Lowest level of a polyomino of 18 squares with free and repulsive walls

· A B C · · ·
· D E F G H I
· J K L M · ·
N O P · · · ·
Q R · · · · ·

In the union of these 18 unit squares, a particle has the energy ∫|∇ψ|² + ∮αψ², so that ∂ψ/∂n + αψ = 0 on the boundary. Here α = 5 along the left of NQ, the bottom of HI and the right of I; and α = 0 (free, or Neumann) on every other wall. Bound the lowest eigenvalue λ, in the continuum. How does λ respond to a change of one wall?

Bounds are rounded outwards (lower ones down, upper ones up). Gaps come from the printed bounds.

A constant ψ gives λ ≤ (5×5)/18 = 25/18. Along a straight run of squares, the energy per unit probability is at least the lowest level of an interval with the same length and end coefficients.

direction | runs | length | α at the ends | level ≥
along x | ABC | 3 | 0, 0 | 0
along x | DEFGHI | 6 | 0, 5 | 0.0641
along x | JKLM | 4 | 0, 0 | 0
along x | NOP | 3 | 0, 5 | 0.2410
along x | QR | 2 | 0, 5 | 0.5104
along y | ADJOR | 5 | 0, 0 | 0
along y | BEKP | 4 | 0, 0 | 0
along y | CFL | 3 | 0, 0 | 0
along y | GM, NQ | 2 | 0, 0 | 0
along y | H, I | 1 | 0, 5 | 1.7261

No square's two runs are cheaper than A's, so slicing gives only λ ≥ 0.

From above, try a piecewise bilinear ψ with these corner values:

 · 20 20 18 18  ·  ·  ·
 · 19 19 17 14  7  2  0
 · 17 17 16 13  5  0  0
 1 10 14 15 12 11  ·  ·
 1  7 11 14  ·  ·  ·  ·
 1  6  8  ·  ·  ·  ·  ·

Summed over A to R, ∫|∇ψ|² = (6 + 30 + 60 + 24 + 28 + 60 + 352 + 174 + 16 + 190 + 28 + 60 + 208 + 360 + 150 + 52 + 184 + 82)/6 = 344 and ∫ψ² = (13692 + 12336 + 10128 + 11676 + 10726 + 8130 + 3598 + 528 + 16 + 7660 + 8662 + 7086 + 3874 + 990 + 4044 + 6586 + 598 + 2344)/36 = 18779/6. The integral of ψ² is 31/3 where α = 5. So λ ≤ 2374/18779 ≤ 0.1265.

Hersch's method gives each shared edge its own number p, and adds p∫ψ² over that edge to the energy on one side and −p∫ψ² on the other, which changes nothing in total. Each square then separates into intervals with these Robin coefficients at their ends (α at walls), and λ is at least the lowest square's level. The table gives each interval's two coefficients and its ground state, with rounded constants and coordinates measured within the square, and adds up the exact levels, each rounded down.

square | x ends: ground state | y ends: ground state | level ≥
A | (0, 0.025): cos(0.157x) | (0.071, 0): cos(0.263(1−y)) | 0.0247 + 0.0693 = 0.0940
B | (−0.025, 0.055): cos(0.168x + 0.15) | (0.068, 0): cos(0.258(1−y)) | 0.0283 + 0.0664 = 0.0947
C | (−0.055, 0): cosh(0.237(1−x)) | (0.159, 0): cos(0.388(1−y)) | −0.0561 + 0.1509 = 0.0948
D | (0, 0.011): cos(0.105x) | (0.169, −0.071): cos(0.289y − 0.53) | 0.0109 + 0.0832 = 0.0941
E | (−0.011, 0.058): cos(0.214x + 0.051) | (0.127, −0.068): cos(0.222y − 0.52) | 0.0456 + 0.0493 = 0.0949
F | (−0.058, 0.324): cos(0.476x + 0.12) | (0.038, −0.159): cosh(0.364y + 0.10) | 0.2267 − 0.1324 = 0.0943
G | (−0.324, 1.286): sin(0.640(1−x) + 0.46) | (−0.286, 0): cosh(0.562(1−y)) | 0.4100 − 0.3155 = 0.0945
H | (−1.286, 1.4): sinh(1.28(1−x) + 1.5) | (5, 0): cos(1.31(1−y)) | −1.6303 + 1.7261 = 0.0958
I | (−1.4, 5): sinh(1.28(1−x) + 0.26) | (5, 0): cos(1.31(1−y)) | −1.6291 + 1.7261 = 0.0970
J | (0, −0.074): cosh(0.275x) | (0.427, −0.169): cos(0.413y − 0.80) | −0.0759 + 0.1709 = 0.0950
K | (0.074, 0.015): cos(0.296x − 0.25) | (0.154, −0.127): sin(0.0859y + 0.51) | 0.0874 + 0.0073 = 0.0947
L | (−0.015, 0.157): cos(0.365x + 0.041) | (0, −0.038): cosh(0.196y) | 0.1332 − 0.0385 = 0.0947
M | (−0.157, 0): cosh(0.407(1−x)) | (0, 0.286): cos(0.511y) | −0.1656 + 0.2607 = 0.0951
N | (5, −0.891): sinh(0.383x + 0.077) | (0.265, 0): cos(0.493(1−y)) | −0.1469 + 0.2431 = 0.0962
O | (0.891, −0.281): sin(0.546x + 0.55) | (0.394, −0.427): cosh(0.451y + 1.3) | 0.2978 − 0.2035 = 0.0943
P | (0.281, 0): cos(0.507(1−x)) | (0, −0.154): cosh(0.403y) | 0.2565 − 0.1623 = 0.0942
Q | (5, −0.674): sin(0.621x + 0.12) | (0, −0.265): cosh(0.539y) | 0.3854 − 0.2902 = 0.0952
R | (0.674, 0): cos(0.739(1−x)) | (0, −0.394): cosh(0.672y) | 0.5465 − 0.4516 = 0.0949

Hence λ ≥ 0.0940, set by A. Subdividing tightens this. Each row below uses the optimal p on its grid for the lower bound, and Rayleigh–Ritz with piecewise biquadratic functions for the upper one. Graded parts grow as 1:3:5:… from both ends.

parts per side | numbers p | functions | lower | upper | gap/upper | time
1 | 24 | 97 | 0.0946 | 0.1110 | 15% | 9 ms
2 equal | 120 | 337 | 0.1010 | 0.1086 | 7.0% | 20 ms
4 graded | 528 | 1249 | 0.1050 | 0.1072 | 2.1% | 50 ms
8 graded | 2208 | 4801 | 0.10636 | 0.10692 | 0.52% | 0.3 s
16 graded | 9024 | 18817 | 0.10673 | 0.10688 | 0.14% | 0.9 s

With a single wall changed, the same two methods give these enclosures of λ, for seven of the 14 walls.

wall | α | lower | upper
bottom of HI | 5 → 0 | 0.07436 | 0.07443
left of NQ | 5 → 0 | 0.03521 | 0.03533
right of I | 5 → 0 | 0.1062 | 0.1066
top of GHI | 0 → ∞ | 0.1791 | 0.1833
top of N | 0 → ∞ | 0.1320 | 0.1347
bottom of LM | 0 → ∞ | 0.2277 | 0.2309
left of ADJ | 0 → ∞ | 0.3361 | 0.3375